The ground-state spin of Cr₁₄ as a pair of 7-rings joined by one bond

All 14 sites are Cr³⁺ (s = 3/2). H = Σ J Sᵢ·Sⱼ over 15 bonds (model values, cm⁻¹):
J = 20 on 1–2, 1–7, 2–3, 3–4, 4–5, 5–6, 6–7, 8–9, 8–14, 9–10, 10–11, 11–12, 12–13, 13–14
J = 4 on 1–8
Without diagonalizing, which total spin from 0 to 21 has the least energy E(S)? M is the total Sᶻ.

Bounds are rounded outwards (lower ones down, upper ones up). Differences and the percentage come from the printed bounds.

Lieb–Mattis fails on the loop 1–2–3–4–5–6–7–1, with its 7 antiferromagnetic bonds. A best collinear state turns 2, 4, 6, 8, 10, 12 down and frustrates 1–7, 13–14, for an energy −639 + 2×90 = −459 and |M| = 3. Others tie with it at |M| = 0. A matrix-product state certifies E(0) ≤ −753.08. Any sector with a lower bound above that is out.

Split H − 80M into solvable pieces, whose minima add up to a lower bound. S(A) sums the spins on the sites A, and a ⊗ b → c gives the sizes of two spins and of their sum. M′ is a piece's own M:
  18 S₁·S₂ − 35M′ is least at 3/2 ⊗ 3/2 → 1: 18×(−2.75) − 35×1 = −84.5; likewise S₁·S₇, S₈·S₉ and S₈·S₁₄
  4 S₁·S₈ − 5M′ is least at 3/2 ⊗ 3/2 → 1: 4×(−2.75) − 5×1 = −16
  20 S₂·S₃ − 40M′ is least at 3/2 ⊗ 3/2 → 1: 20×(−2.75) − 40×1 = −95; likewise S₆·S₇, S₉·S₁₀ and S₁₃·S₁₄
  20 S₃·S₄ − 40M′ is least at 3/2 ⊗ 3/2 → 1: 20×(−2.75) − 40×1 = −95; likewise S₅·S₆, S₁₀·S₁₁ and S₁₂·S₁₃
  20 S₄·S₅ − 40M′ is least at 3/2 ⊗ 3/2 → 1: 20×(−2.75) − 40×1 = −95; likewise S₁₁·S₁₂
  2 S₁·S(2,7) − 5M′ is least at 3/2 ⊗ 3 → 3/2: 2×(−6) − 5×(3/2) = −19.5; likewise S₈·S(9,14)
Bonds in several pieces get their full J: 18 + 2 = 20 on 1–2 (and bonds equivalent by symmetry). The pieces' fields total 2×35 + 2×5 = 80 on 1, 8; 40 + 35 + 5 = 80 on 2, 7, 9, 14; 2×40 = 80 on 3, 4, 5, 6, 10, 11, 12, 13. The sum is −4×84.5 − 16 − 4×95 − 4×95 − 2×95 − 2×19.5 = −1343, so at M = S, E(S) ≥ −1343 + 80S. That reaches −753.08 at S ≈ 7.37, and excludes S ≥ 8.

A moment bound minimizes ⟨H⟩ requiring only ⟨O†O⟩ ≥ 0 for spin polynomials O of a given degree (at degree 3, scalars and vectors on connected sites), and that S² acts as S(S+1) in the moments used. Optimality adds two facts about a sector's lowest state: ⟨[H, Sᵢ·Sⱼ×Sₖ]⟩ = 0, and ⟨[O, [H, O]]⟩ ≥ 0 for O = Σ c Sᵢ·Sⱼ. Certified bounds on E(S) (costs are for S = 0), with a dash where one wasn't run:
S | multiplets | degree 1 (22 moments, <0.1 s) ≥ | degree 2 (704, 0.7 s) ≥ | + optimality (704, 2 s) ≥ | + degree 3 (1323, 3 s) ≥ | trial ≤
0 | 679,172 | −961.02 | −769.57 | −768.85 | −764.79 | −753.08
1 | 1,933,204 | −955.59 | −763.67 | −762.53 | −758.01 | −750.35
2 | 2,899,806 | −944.68 | −751.60 | – | – | –
3 | 3,464,006 | −928.28 | −733.68 | – | – | –
4 | 3,599,946 | −906.36 | −709.76 | – | – | –
5 | 3,365,362 | −878.92 | −679.50 | – | – | –
6 | 2,874,456 | −845.95 | −642.69 | – | – | –
7 | 2,260,856 | −807.46 | −599.39 | – | – | –
The spins not listed are already excluded.

Degree 1 removes none; degree 2 removes S = 2 to 7; optimality removes none; degree 3 removes none. E(0) is enclosed to 11.71 cm⁻¹ (1.6% of 753.08). The bounds don't decide between S = 0 and 1. The trial energy for S = 1 is 2.73 cm⁻¹ above that for 0, and E(1) is enclosed to 7.66.

Uncertified, symmetrized ⟨Sᵢ·Sⱼ⟩ at S = 0 in the last relaxation (trial state in brackets), for one bond of each symmetry class: −2.70 (−2.54) on 1–2, −0.90 (−1.62) on 1–8, −2.73 (−2.92) on 2–3, −2.72 (−2.36) on 3–4, −2.73 (−3.02) on 4–5.